Anticommuting sets for a compass model on a graph of six sites and eleven bonds

Each site has a spin ½ with Pauli matrices X, Y, Z, and a string is a product of these. Enclose the lowest eigenvalue E₀ of
  (a) H = −2X₁X₂ − 2Y₁Y₃ − 4Z₁Z₄ − Z₂Z₃ − 4Y₂Y₄ − Z₂Z₅ − 4X₃X₄ − Y₃Y₅ − X₄X₅ − 2Z₄Z₆ − 2X₅X₆
  (b) H = −X₁X₂ − Z₁Z₃ − Y₁Y₄ − Y₂Y₃ − 4Z₂Z₄ − X₂X₅ − 4X₃X₄ − Z₃Z₅ − 4Y₄Y₅ − 2X₄X₆ − 2Z₅Z₆

Bounds are rounded outwards (lower ones down, upper ones up). Percentages come from the rounded numbers as printed.

(a) Giving each term its own lowest eigenvalue, E₀ ≥ −24. These terms anticommute:
  X₁X₂ with Y₁Y₃, Z₁Z₄, Z₂Z₃, Y₂Y₄, Z₂Z₅
  Y₁Y₃ with Z₁Z₄, Z₂Z₃, X₃X₄
  Z₁Z₄ with Y₂Y₄, X₃X₄, X₄X₅
  Z₂Z₃ with Y₂Y₄, X₃X₄, Y₃Y₅
  Y₂Y₄ with Z₂Z₅, X₃X₄, X₄X₅, Z₄Z₆
  Z₂Z₅ with Y₃Y₅, X₄X₅, X₅X₆
  X₃X₄ with Y₃Y₅, Z₄Z₆
  Y₃Y₅ with X₄X₅, X₅X₆
  X₄X₅ with Z₄Z₆
  Z₄Z₆ with X₅X₆
A sum Σ aP of mutually anticommuting strings squares to Σ a², so it is at least −√(Σ a²). Splitting the terms into such groups,
  −2X₁X₂ − Z₂Z₃ − 2Y₁Y₃ ≥ −√(4 + 1 + 4) = −3
  −4X₃X₄ − 4Z₁Z₄ − 4Y₂Y₄ ≥ −√(16 + 16 + 16) = −4√3
  −X₄X₅ − Z₂Z₅ − Y₃Y₅ ≥ −√(1 + 1 + 1) = −√3
  −2X₅X₆ − 2Z₄Z₆ ≥ −√(4 + 4) = −2√2
and E₀ ≥ −3 − 2√2 − 5√3 ≥ −14.4887.

Putting a = ⟨P⟩ gives Σ⟨P⟩² ≤ 1 on any such set. These inequalities can be added with weights, even where the sets overlap. The weighted sets
  2 × {Y₁Y₃, Z₂Z₃, X₃X₄}
  3 × {Y₁Y₃, Z₁Z₄, X₃X₄}
  4 × {X₁X₂, Z₁Z₄, Y₂Y₄}
  1 × {Z₁Z₄, Y₂Y₄, X₃X₄}
  3 × {Z₂Z₅, Y₃Y₅, X₅X₆}
  2 × {Y₂Y₄, X₃X₄, Z₄Z₆}
  2 × {Y₂Y₄, X₄X₅, Z₄Z₆}
add up to 4⟨X₁X₂⟩² + 5⟨Y₁Y₃⟩² + 8⟨Z₁Z₄⟩² + 2⟨Z₂Z₃⟩² + 9⟨Y₂Y₄⟩² + 3⟨Z₂Z₅⟩² + 8⟨X₃X₄⟩² + 3⟨Y₃Y₅⟩² + 2⟨X₄X₅⟩² + 4⟨Z₄Z₆⟩² + 3⟨X₅X₆⟩² ≤ 17. By Cauchy–Schwarz, with each squared coupling divided by its coefficient in that sum,
  ⟨H⟩² ≤ 17·(4/4 + 4/5 + 16/8 + 1/2 + 16/9 + 1/3 + 16/8 + 1/3 + 1/2 + 4/4 + 4/3) = 8857/45,
so E₀ ≥ −14.0294.

For an upper bound, start from the uniform mixture with X₁X₂ = X₃X₄ = X₄X₅ = X₅X₆ = 1. With c = cos θ and s = sin θ, U = exp(iθG/2) has U†PU = cP + i·sPG if P anticommutes with G. Apply U in turn for
  G = Y₂Z₄X₅, c₁ = 15/17, s₁ = −8/17
  G = Y₁X₂Z₄, c₂ = 15/17, s₂ = 8/17
  G = Y₁Z₃X₄, c₃ = 40/41, s₃ = −9/41
  G = Z₄X₅Y₆, c₄ = 24/25, s₄ = 7/25
Only products of the fixed strings have nonzero means in the starting state, so ⟨X₁X₂⟩ = c₁c₂c₃ = 9000/11849, ⟨Y₁Y₃⟩ = −c₁c₂s₃ = 2025/11849, ⟨Z₁Z₄⟩ = c₁s₂ = 120/289, ⟨Z₂Z₃⟩ = ⟨Z₂Z₅⟩ = ⟨Y₃Y₅⟩ = 0, ⟨Y₂Y₄⟩ = −s₁c₃c₄ = 1536/3485, ⟨X₃X₄⟩ = c₁c₂c₃c₄ = 8640/11849, ⟨X₄X₅⟩ = c₁c₂c₄ = 216/289, ⟨Z₄Z₆⟩ = s₄ = 7/25, ⟨X₅X₆⟩ = c₄ = 24/25. This gives ⟨H⟩ = −2·(9000/11849) − 2·(2025/11849) − 4·(120/289) − 4·(1536/3485) − 4·(8640/11849) − 216/289 − 2·(7/25) − 2·(24/25) ≤ −11.4289.

Hence −14.0294 ≤ E₀ ≤ −11.4289, a gap of 23% of the trial energy's depth below the spectrum's mean (at 0). Numerically (uncertified) E₀ ≈ −12.7815, so the upper bound has 52% of the slack.

(b) Term by term, E₀ ≥ −22. These terms anticommute:
  X₁X₂ with Z₁Z₃, Y₁Y₄, Y₂Y₃, Z₂Z₄
  Z₁Z₃ with Y₁Y₄, Y₂Y₃, X₃X₄
  Y₁Y₄ with Z₂Z₄, X₃X₄, X₄X₆
  Y₂Y₃ with Z₂Z₄, X₂X₅, X₃X₄, Z₃Z₅
  Z₂Z₄ with X₂X₅, X₃X₄, Y₄Y₅, X₄X₆
  X₂X₅ with Z₃Z₅, Y₄Y₅, Z₅Z₆
  X₃X₄ with Z₃Z₅, Y₄Y₅
  Z₃Z₅ with Y₄Y₅
  Y₄Y₅ with X₄X₆, Z₅Z₆
  X₄X₆ with Z₅Z₆
Grouping the terms,
  −X₁X₂ − Z₁Z₃ − Y₁Y₄ ≥ −√(1 + 1 + 1) = −√3
  −Y₂Y₃ − X₂X₅ − Z₃Z₅ ≥ −√(1 + 1 + 1) = −√3
  −4X₃X₄ − 4Z₂Z₄ − 4Y₄Y₅ ≥ −√(16 + 16 + 16) = −4√3
  −2X₄X₆ − 2Z₅Z₆ ≥ −√(4 + 4) = −2√2
and E₀ ≥ −2√2 − 6√3 ≥ −13.2208.

The weighted sets
  3 × {Z₁Z₃, Y₂Y₃, X₃X₄}
  1 × {Y₂Y₃, Z₂Z₄, X₃X₄}
  3 × {X₁X₂, Y₁Y₄, Z₂Z₄}
  1 × {Y₁Y₄, Z₂Z₄, X₃X₄}
  3 × {X₃X₄, Z₃Z₅, Y₄Y₅}
  4 × {Z₂Z₄, X₃X₄, Y₄Y₅}
  3 × {Z₂Z₄, X₂X₅, Y₄Y₅}
  6 × {Y₄Y₅, X₄X₆, Z₅Z₆}
add up to 3⟨X₁X₂⟩² + 3⟨Z₁Z₃⟩² + 4⟨Y₁Y₄⟩² + 4⟨Y₂Y₃⟩² + 12⟨Z₂Z₄⟩² + 3⟨X₂X₅⟩² + 12⟨X₃X₄⟩² + 3⟨Z₃Z₅⟩² + 16⟨Y₄Y₅⟩² + 6⟨X₄X₆⟩² + 6⟨Z₅Z₆⟩² ≤ 24. By Cauchy–Schwarz,
  ⟨H⟩² ≤ 24·(1/3 + 1/3 + 1/4 + 1/4 + 16/12 + 1/3 + 16/12 + 1/3 + 16/16 + 4/6 + 4/6) = 164,
so E₀ ≥ −2√41 ≥ −12.8063.

For an upper bound, start from the uniform mixture with Z₁Z₃ = Z₂Z₄ = Z₃Z₅ = Z₅Z₆ = 1. Apply U in turn for
  G = Y₃X₄Z₅, c₁ = 4/5, s₁ = −3/5
  G = Y₄X₅Z₆, c₂ = 12/13, s₂ = 5/13
  G = X₄Z₅Y₆, c₃ = 12/13, s₃ = −5/13
Then ⟨X₁X₂⟩ = ⟨Y₁Y₄⟩ = ⟨Y₂Y₃⟩ = ⟨X₂X₅⟩ = 0, ⟨Z₁Z₃⟩ = c₁ = 4/5, ⟨Z₂Z₄⟩ = c₁c₂c₃ = 576/845, ⟨X₃X₄⟩ = −s₁c₂ = 36/65, ⟨Z₃Z₅⟩ = c₁c₂ = 48/65, ⟨Y₄Y₅⟩ = s₂ = 5/13, ⟨X₄X₆⟩ = −c₂s₃ = 60/169, ⟨Z₅Z₆⟩ = c₂c₃ = 144/169. This gives ⟨H⟩ = −4/5 − 4·(576/845) − 4·(36/65) − 48/65 − 4·(5/13) − 2·(60/169) − 2·(144/169) = −8816/845 ≤ −10.4331.

Hence −12.8063 ≤ E₀ ≤ −10.4331, a gap of 23% of the trial energy's depth below the spectrum's mean (at 0). Numerically E₀ ≈ −11.5309, so the lower bound has 54% of the slack.